Zero-range trimers of one atom each of ¹³³Cs, ⁵³Cr and ²³Na

One atom each of ¹³³Cs, ⁵³Cr and ²³Na are at rest in the continuum, with orbital angular momentum L = 0. Units are such that ħ²/2m = 23/133, 23/53 and 1. The ¹³³Cs–²³Na and ⁵³Cr–²³Na pairs alone have zero-range s-wave forces, which act only while the third particle's wave number q is below Λ = 1. The scattering length is a₁ = −20, −100, −3000, ∞, 5000, 300 or 10 for the first, with a₂ = 30. Enclose the trimers' energies E = −B.

Bounds and ranges are rounded outwards (lower ends down, upper ends up), with λ and each entry of Schur's maximum rounded up. Percentage excesses come from the printed bounds.

Counting levels. Below the dimer threshold, the number of levels under −B equals the number of eigenvalues above 1 of the Skorniakov–Ter-Martirosian kernel K(q, q′) on 0 < q < Λ (Birman–Schwinger). With k = ħ²/2m, a pair ij and its spectator l have kinetic energy κp² + νq², where κ = kᵢ + kⱼ and ν = kₗ + kᵢkⱼ/κ, and d(q) is the pair's inverse scattering amplitude. Passing a particle k from a pair κ to a pair κ′ contributes w/(π sin φ) times the Legendre function Q₀(z) = artanh(1/z), where sin φ = k/√(κκ′) and w counts the exchanges:
¹³³Cs–²³Na has κ = 156/133 and ν ≈ 0.5814, so d₁(q) = √(0.4957q² + (133/156)B) − 1/a₁;
⁵³Cr–²³Na has κ = 76/53 and ν ≈ 0.4756, so d₂(q) = √(0.3316q² + (53/76)B) − 1/a₂;
w = 1 and sin φ ≈ 0.7711 give K₁₂ ≈ 0.4128 Q₀[((76/53)q² + (156/133)q′² + B)/(2qq′)]/√(d₁(q) d₂(q′)).
K is symmetric, and its other blocks vanish. These decimals are rounded, and everything is calculated from the unrounded κ, ν and sin φ.

Scale invariance. At B = 1/a = 0 and without the cut-off, each block multiplies q^(is − 1/2) by 2w sinh(φs)/[s sin 2φ cosh(πs/2)], with q measured in units of √κ. At s = 0 these form the matrix [0, 1.7934; 1.7934, 0], whose top eigenvalue is at most λ = 1.794. It falls to 1 at s₀ ∈ [0.82115, 0.82116], so when every a is infinite there is an Efimov tower, with energy ratios tending to exp(2π/s₀) ≈ 2104. Since Q₀ is positive and falls as B grows, Schur's test rules out levels below −B if d(q) ≥ λq√(ν/κ) for all q < Λ. Take a₁ = 300, where the threshold is at B ≈ 0.001593. The worst q is Λ, so B ≤ max of κ(λΛ√(ν/κ) + 1/a)² − νΛ², that is of 1.30 and 1.16.

Sharper tests. A trace of K² or K⁴ below 1 also excludes levels. For two-sided bounds, K is interpolated at n Gauss points on each of about 7 panels (more at shallower depths). Analyticity bounds the error in the Hilbert–Schmidt norm by a δ ∝ 3⁻ⁿ, and no eigenvalue moves by more. For the lowest level:
test | B ≥ | B ≤ | its excess over the best lower bound | time
Schur's test | – | 1.30 | 11844% | <0.01 s
tr K² < 1 | – | 0.0490 | 350% | 0.05 s
tr K⁴ < 1 | – | 0.0242 | 122% | 0.04 s
n = 7, δ ≈ 0.21 | 0.0016 | 0.041 | 277% | 0.1 s
n = 10, δ ≈ 0.0076 | 0.0103 | 0.0115 | 5.7% | 0.09 s
n = 14, δ ≈ 9.4×10⁻⁵ | 0.01087 | 0.01090 | 0.15% | 0.09 s
n = 19, δ ≈ 3.9×10⁻⁷ | 0.01088386 | 0.01088396 | 0.00092% | 0.1 s
At that level K's largest eigenvalues in size are about 1.000, −1.000, 0.300, −0.300 and 0.094; all but the 1 are slack in the traces. As the depth below threshold shrinks, the three highest eigenvalues rise (uncertified; the trace runs over all, unrounded):
depth | first | second | third | tr K²
0.9 | 0.1375 | 0.00510 | 0.00026 | 0.03787
0.09 | 0.5580 | 0.0884 | 0.0168 | 0.6390
0.009 | 1.005 | 0.3037 | 0.0950 | 2.227
0.0009 | 1.332 | 0.5401 | 0.2068 | 4.235
9×10⁻⁵ | 1.517 | 0.6731 | 0.2717 | 5.688
9×10⁻⁷ | 1.617 | 0.7361 | 0.3008 | 6.535

The spectrum, with n = 19 (14 for the last column) and up to five levels. Depths are measured from the threshold.
a₁ | threshold B | depths of the levels | any other is shallower than
−20 | 0.001593 | [0.004149, 0.004150] | 2×10⁻⁷
−100 | 0.001593 | [0.007762, 0.007763] | 2×10⁻⁷
−3000 | 0.001593 | [0.008853, 0.008854] | 2×10⁻⁷
∞ | 0.001593 | [0.008892, 0.008893] | 2×10⁻⁷
5000 | 0.001593 | [0.008916, 0.008917] | 2×10⁻⁷
300 | 0.001593 | [0.009290, 0.009291] | 2×10⁻⁷
10 | 0.01173 | [0.01608, 0.01609] | 1×10⁻⁶